Magnetization steps of spins 1 on an offset stack of two triangles

All 6 sites have spin s = 1. H = Σ J Sᵢ·Sⱼ over 9 bonds:
J = 3 on 2–4, 3–5
J = 1 on 1–2, 1–3, 2–3, 3–4, 4–5, 4–6, 5–6
Bound the lowest energy E(S) of each total spin. With M the total Sᶻ, which M are provably the ground state's in H − hM?

Bounds on E(S) are rounded outwards (lower ones down, upper ones up). Gaps, steps and percentages come from the printed numbers.

The polarized state has E(6) = 7×1 + 2×3 = 13. A magnon Σ uᵢS⁻ᵢ lowers this by ε if εuᵢ = Σⱼ J sⱼ(uᵢ − uⱼ). Here Σⱼ J sⱼ is 2 on {1,6}, 5 on {2,5} and 6 on {3,4}, which leads to ε(ε − 3)(ε − 9)(ε³ − 14ε² + 53ε − 54) = 0. The largest ε is 9. With each spin split into 2s spins 1/2, magnons are bosons whose hard cores and SᶻSᶻ repulsion (J > 0) only raise the energy, so E(6 − k) ≥ 13 − 9k, and ε is the saturation field. A mode with this ε has u = 1 on {2,5} and −1 on {3,4}, and 0 elsewhere.

For S = 2, split H − 0.5M into solvable pieces, whose minima add up to a lower bound. S(A) sums the spins on the sites A, and a ⊗ b → c gives the sizes of two spins and of their sum. M′ is a piece's own M:
  1.5 S₂·S₄ is least at 1 ⊗ 1 → 0: 1.5×(−2) = −3; likewise S₃·S₅
  0.5 S₂·S(1,4) is least at 1 ⊗ 2 → 1: 0.5×(−3) = −1.5; likewise S₅·S(3,6)
  0.5 S₃·S(1,5) is least at 1 ⊗ 2 → 1: 0.5×(−3) = −1.5; likewise S₄·S(2,6)
  0.25 S(1,2,3)² − 0.5M′ is least at spin 0: 0.25×0 − 0.5×0 = 0; likewise S(4,5,6)²
  0.25 S(2,3,4)² is least at spin 0: 0.25×0 = 0; likewise S(3,4,5)²
Bonds in several pieces get their full J: 2×0.5 = 1 on 1–2, 1–3, 2–3, 3–4; 1.5 + 3×0.5 = 3 on 2–4 (and bonds equivalent by symmetry). The pieces' fields total 0.5 on every site. Subtract the squares' s(s+1) terms, 6. The sum is −2×3 − 2×1.5 − 2×1.5 − 6 = −18, so at M = S, E(S) ≥ −18 + 0.5S.

A moment bound minimizes ⟨H⟩ requiring only ⟨O†O⟩ ≥ 0 for spin polynomials O of a given degree (at degree 3, scalars and vectors on connected sites), and that S² acts as S(S+1) in the moments used. From degree 2 it also uses two facts about a sector's lowest state: ⟨[H, Sᵢ·Sⱼ×Sₖ]⟩ = 0, and ⟨[O, [H, O]]⟩ ≥ 0 for O = Σ c Sᵢ·Sⱼ. At S = 2 the sizes are 9 (<0.1 s), 75 (<0.1 s) and 259 (0.2 s) moments. Certified bounds on E(S), with the pieces retuned for each S:
S | multiplets | magnons ≥ | pieces ≥ | degree 1 ≥ | degree 2 ≥ | degree 3 ≥ | trial ≤
5 | 5 | 4.000 | 3.100 | −3.238 | 3.565 | 3.999 | 4.000
4 | 15 | −5.000 | −6.000 | −8.974 | −3.888 | −3.726 | −3.725
3 | 29 | −14.000 | −11.750 | −13.001 | −9.385 | −8.879 | −8.872
2 | 40 | −23.000 | −17.000 | −15.786 | −12.881 | −12.810 | −12.808
1 | 36 | −32.000 | −17.500 | −17.377 | −14.077 | −13.984 | −13.975
0 | 15 | −41.000 | −18.000 | −18.046 | −14.585 | −14.538 | −14.537

Relative to the spectrum's width, about 13 + 14.537 = 27.537, the worst gaps to the trial energies are 96.1% for magnons (at S = 0), 15% for pieces (at S = 2), 26% for degree 1 (at S = 5), 1.9% for degree 2 (at S = 3) and 0.033% for degree 3 (at S = 1).

M = S is lowest wherever its trial energy − hS is below the lower bound − hS′ of every other spin S′. That proves these steps below saturation:
  M = 0 between h = 0 and −13.984 + 14.537 = 0.553
  M = 1 between h = −13.975 + 14.538 = 0.563 and −12.81 + 13.975 = 1.165
  M = 2 between h = −12.808 + 13.984 = 1.176 and −8.879 + 12.808 = 3.929
  M = 3 between h = −8.872 + 12.81 = 3.938 and −3.726 + 8.872 = 5.146
  M = 4 between h = −3.725 + 8.879 = 5.154 and 4 + 3.725 = 7.725
  M = 5 between h = 4 + 3.726 = 7.726 and 13 − 4 = 9
The widest of these, at 1/3 of the full M, spans 31% of the saturation field.